Zero-point isotope shift between ⁶⁹Ga¹²C and ⁷¹Ga¹²C

The ⁴Σ⁻ state of ⁶⁹Ga¹²C, not rotating and with electron spin ignored, is modelled in cm⁻¹ on the whole line by

H = −3.232783 d²/dx² + V, V = 24130y² − 900y³ + 2600y⁴ − 500y⁵, y = 1 − e⁻ˣ < 1.

Here x = 1.4(r − 2.004) for a bond length r in Å, and the reduced mass 10.22059 u gives the kinetic coefficient K = 3.232783. V was fitted to CCSD(T)/def2-TZVPP energies from 1.75 to 2.49 Å (rms error 4 cm⁻¹ about its unrounded minimum) and made to keep a single well outside that range; the rounded numbers define H.

For ⁷¹Ga¹²C (reduced mass 10.26348 u) V is the same and K = 3.219274. With E(K) the lowest eigenvalue, bound Δ = E(3.232783) − E(3.219274), and the rms spread of r in ⁶⁹Ga¹²C. All claims are about this model, not about experiment.

Bounds, including derived ones and any figure marked "at least", are rounded outwards (lower ones down, upper ones up). Percentages of Δ come from the printed bounds, and ⟨V⟩ is the printed upper bound less the kinetic energy.

Sturm's theorem gives V ≥ 24072(y − 9×10⁻⁵)² − 0.06, a Morse curve, so at each K used below

E(K) ≥ 0.99991√(24072K) − K/4 − 0.06.

This is 278.068 for ⁶⁹Ga¹²C and 277.488 for ⁷¹Ga¹²C. The state exp(−px − be⁻ˣ) has kinetic energy Kp/2. For ⁶⁹Ga¹²C, p = 86.07 and b = 86.6 give 139.12282 and ⟨V⟩ ≈ 139.59383, so E ≤ 278.71665, with energy variance 1.456. For ⁷¹Ga¹²C, p = 86.17 and b = 86.7 give 138.70242 and ⟨V⟩ ≈ 139.43251, so E ≤ 278.13493, with energy variance 1.538. From V ≥ 24000y², the next levels are at least 828.3 and 826.6. Temple's inequality subtracts 1.456/549.58 and 1.538/548.47, leaving the lower bounds 278.71399 and 278.13212.

Subtracting gives −0.1 ≤ Δ ≤ 1.3 with the Morse bound, which does not even fix the sign. But H is linear in K, so E(K) is concave, and the slope Δ/0.013509 lies between those of chords reaching a distance h further out on either side, to fictitious masses. Errors in E are then multiplied by 0.013509/h, while curvature costs more as h grows. With h = 0.5, the Morse formula gives E(3.732783) ≥ 298.738 and E(2.719274) ≥ 255.085, so

(298.738 − 278.71665)/0.5 ≤ Δ/0.013509 ≤ (278.13493 − 255.085)/0.5, or 0.540 ≤ Δ ≤ 0.623.

The table repeats this with three grades of bound on E, each also calculated at the fictitious masses. The last multiplies the trial state by a sextic in y (5 ms per mass), which gives [278.7158604, 278.7158605] and [278.1341252, 278.1341253] for the two real ones.

Δ from | Morse | Temple | Temple, 7 functions
subtraction | [−0.1, 1.3] | [0.5790, 0.5846] | [0.5817351, 0.5817353]
h = 2 | [0.50, 0.73] | [0.51, 0.73] | [0.51, 0.73]
h = 0.5 | [0.540, 0.623] | [0.560, 0.608] | [0.560, 0.608]
h = 0.1 | [0.48, 0.68] | [0.576, 0.588] | [0.576, 0.587]
h = 0.03 | [0.28, 0.88] | [0.5785, 0.5850] | [0.5797, 0.5838]
h = 0.006 | [−0.9, 2.1] | [0.574, 0.589] | [0.5808, 0.5827]

With the Morse bound, chords at h = 0.5 narrow the width from 241% of Δ to 14%. With Temple's, subtraction (0.96% of Δ) beats the best chords (1.1%, at h = 0.03). With 7 functions, subtraction (3.4×10⁻⁵% of Δ) beats the best chords (0.33%, at h = 0.006). The table's best ends give 0.5817351 ≤ Δ ≤ 0.5817353 cm⁻¹. The harmonic rule √24130·(√3.232783 − √3.219274) = 0.584168 is too high by at least 0.0024; less the Morse term 0.013509/4 it is 0.580791, too low by at least 0.00094.

The slope dE/dK is ⟨−d²/dx²⟩. Chords to K = 3.232783 ± 0.003, with 11 functions, put it between 43.0075 and 43.0276, so Heisenberg's inequality gives Var x ≥ 1/(4·43.0276). In the other direction, the sum rule Σₙ(Eₙ − E₀)|x₀ₙ|² = 3.232783 gives Var x ≤ 3.232783/(E₁ − E₀). From V ≥ 24100y² − 3, E₂ ≥ 1372, and Lehmann's method with 10 functions proves E₁ − E₀ ≥ 552.782. Dividing by the scale 1.4 Å⁻¹, the rms spread of r in ⁶⁹Ga¹²C lies in [5.444, 5.463] pm. A grid solution has 5.454 pm, with 0.63% of the sum rule beyond n = 1 (both uncertified). The harmonic value 5.4339 pm is too low by at least 0.010 pm.

Gaps and ratios use the printed bounds unless stated. Intermediate decimals and uncertified values are each rounded from full precision.